The quantum defect of the 1s nf series around a charge 6 with an inner particle of mass 1 and charge −2

In atomic units and in the continuum, with a fixed centre, H = p₁²/2 + p₂²/2 − 12/r₁ − 6/r₂ + 2/r₁₂. Write its levels with L = 3 and odd parity as −72 + εₙ, for n = 4, 5, …, and bound εₙ.

Final and intermediate bounds are rounded outwards (lower ones down, upper ones up), with their coefficients rounded in the safe direction. Gaps come from the printed bounds.

1. Projection. Let P put particle 1 in e^(−12r), at −72. States orthogonal to P lie above −18 − 18 = −36 even without repulsion. As ⟨r₁²⟩ = 1/48 ≤ 0.145², Pr₁₂P ≤ √(r² + 0.145²)P, with r = r₂. By Cauchy–Schwarz 1/r₁₂ ≥ P(Pr₁₂P)⁻¹P, so the εₙ lie above the f levels of V = −6/r + 2/√(r² + 0.145²).

2. Tangents. With y = r/0.145, the repulsion is 0.29f(y)/r², where f = y²/√(1 + y²). Its slope y(y² + 2)/(1 + y²)^(3/2) rises until y = √2 and then stays above 1, so f lies above its tangents of slope at most 1, whose coefficients are rounded down here. Each gives a Coulomb potential with a 1/r² term, which is solved by lowering ℓ and n by some δ. The rows include the best of six tangents tried.
At y = 8/15, the line 0.836y − 0.196 gives V ≥ −4.328/r − 0.0569/r², δ = 3.5 − √(3.5² − 0.1138) ≤ 0.0163 and ε₄ ≥ −4.328²/(2·3.9837²) ≥ −0.59017.
At y = 3/4, the line 0.984y − 0.288 gives V ≥ −4.032/r − 0.0836/r², δ = 3.5 − √(3.5² − 0.1672) ≤ 0.0240 and ε₄ ≥ −4.032²/(2·3.976²) = −2592/5041 ≥ −0.51419.
At y² = (√5 − 1)/2, the line y − 0.301 gives V ≥ −4/r − 0.0873/r², δ = 3.5 − √(3.5² − 0.1746) ≤ 0.0251 and ε₄ ≥ −4²/(2·3.9749²) ≥ −0.50634.

3. Trial states. The cloud of e^(−12r) has the potential 1/r − (12 + 1/r)e^(−24r) < 1/r. So outer orbitals of charge 4 give εₙ ≤ −8/n², by min–max. In particular ε₄ ≤ −1/2 = −0.5.

Result: −0.50634 ≤ ε₄ ≤ −0.5. Relative to the fully screened binding energy, 1/2, the gaps are 18.0% (slope 0.836), 2.8% (slope 0.984) and 1.3% (slope 1). Higher up, with the best of these lines each time:
−0.3233 ≤ −4²/(2·4.9749²) ≤ ε₅ ≤ −8/25 = −0.32
−0.2241 ≤ −4²/(2·5.9749²) ≤ ε₆ ≤ −2/9 ≤ −0.2222
−0.12579 ≤ −4²/(2·7.9749²) ≤ ε₈ ≤ −1/8 = −0.125
−0.020051 ≤ −4²/(2·19.9749²) ≤ ε₂₀ ≤ −1/50 = −0.02
Every member's quantum defect lies between 0 and 0.0251.

Second case. With a fixed centre, H = p₁²/2 + p₂²/2 − 16/r₁ − 8/r₂ + 2/r₁₂. Write its levels with L = 3 and odd parity as −128 + εₙ, for n = 4, 5, …, and bound εₙ.

1. Projection. Let P put particle 1 in e^(−16r), at −128. States orthogonal to P lie above −32 − 32 = −64 even without repulsion. As ⟨r₁²⟩ = 3/256 ≤ 0.109², Pr₁₂P ≤ √(r² + 0.109²)P, with r = r₂. By Cauchy–Schwarz 1/r₁₂ ≥ P(Pr₁₂P)⁻¹P, so the εₙ lie above the f levels of V = −8/r + 2/√(r² + 0.109²).

2. Tangents. With y = r/0.109, the repulsion is 0.218f(y)/r², where f = y²/√(1 + y²).
At y = 8/15, the line 0.836y − 0.196 gives V ≥ −6.328/r − 0.0428/r², δ = 3.5 − √(3.5² − 0.0856) ≤ 0.0123 and ε₄ ≥ −6.328²/(2·3.9877²) ≥ −1.2591.
At y = 3/4, the line 0.984y − 0.288 gives V ≥ −6.032/r − 0.0628/r², δ = 3.5 − √(3.5² − 0.1256) ≤ 0.0180 and ε₄ ≥ −6.032²/(2·3.982²) ≥ −1.1474.
At y² = (√5 − 1)/2, the line y − 0.301 gives V ≥ −6/r − 0.0657/r², δ = 3.5 − √(3.5² − 0.1314) ≤ 0.0189 and ε₄ ≥ −6²/(2·3.9811²) ≥ −1.1358.

3. Trial states. The cloud of e^(−16r) has the potential 1/r − (16 + 1/r)e^(−32r) < 1/r. So outer orbitals of charge 6 give εₙ ≤ −18/n², by min–max. In particular ε₄ ≤ −9/8 = −1.125.

Result: −1.1358 ≤ ε₄ ≤ −1.125. Relative to the fully screened binding energy, 9/8, the gaps are 11.9% (slope 0.836), 2.0% (slope 0.984) and 0.96% (slope 1). Higher up, with the best of these lines each time:
−0.7255 ≤ −6²/(2·4.9811²) ≤ ε₅ ≤ −18/25 = −0.72
−0.5032 ≤ −6²/(2·5.9811²) ≤ ε₆ ≤ −1/2 = −0.5
−0.2826 ≤ −6²/(2·7.9811²) ≤ ε₈ ≤ −9/32 ≤ −0.2812
−0.045086 ≤ −6²/(2·19.9811²) ≤ ε₂₀ ≤ −9/200 = −0.045
Every member's quantum defect lies between 0 and 0.0189.

Third case. With a fixed centre, H = p₁²/2 + p₂²/2 − 24/r₁ − 12/r₂ + 2/r₁₂. Write its levels with L = 3 and odd parity as −288 + εₙ, for n = 4, 5, …, and bound εₙ.

1. Projection. Let P put particle 1 in e^(−24r), at −288. States orthogonal to P lie above −72 − 72 = −144 even without repulsion. As ⟨r₁²⟩ = 1/192 ≤ 0.0722², Pr₁₂P ≤ √(r² + 0.0722²)P, with r = r₂. By Cauchy–Schwarz 1/r₁₂ ≥ P(Pr₁₂P)⁻¹P, so the εₙ lie above the f levels of V = −12/r + 2/√(r² + 0.0722²).

2. Tangents. With y = r/0.0722, the repulsion is 0.1444f(y)/r², where f = y²/√(1 + y²).
At y = 8/15, the line 0.836y − 0.196 gives V ≥ −10.328/r − 0.0284/r², δ = 3.5 − √(3.5² − 0.0568) ≤ 0.00813 and ε₄ ≥ −10.328²/(2·3.99187²) ≥ −3.3470.
At y = 3/4, the line 0.984y − 0.288 gives V ≥ −10.032/r − 0.0416/r², δ = 3.5 − √(3.5² − 0.0832) ≤ 0.0120 and ε₄ ≥ −10.032²/(2·3.988²) ≥ −3.1640.
At y² = (√5 − 1)/2, the line y − 0.301 gives V ≥ −10/r − 0.0435/r², δ = 3.5 − √(3.5² − 0.087) ≤ 0.0125 and ε₄ ≥ −10²/(2·3.9875²) ≥ −3.1447.

3. Trial states. The cloud of e^(−24r) has the potential 1/r − (24 + 1/r)e^(−48r) < 1/r. So outer orbitals of charge 10 give εₙ ≤ −50/n², by min–max. In particular ε₄ ≤ −25/8 = −3.125.

Result: −3.1447 ≤ ε₄ ≤ −3.125. Relative to the fully screened binding energy, 25/8, the gaps are 7.1% (slope 0.836), 1.2% (slope 0.984) and 0.63% (slope 1). Higher up, with the best of these lines each time:
−2.011 ≤ −10²/(2·4.9875²) ≤ ε₅ ≤ −2
−1.3947 ≤ −10²/(2·5.9875²) ≤ ε₆ ≤ −25/18 ≤ −1.3888
−0.7837 ≤ −10²/(2·7.9875²) ≤ ε₈ ≤ −25/32 ≤ −0.7812
−0.12516 ≤ −10²/(2·19.9875²) ≤ ε₂₀ ≤ −1/8 = −0.125
Every member's quantum defect lies between 0 and 0.0125.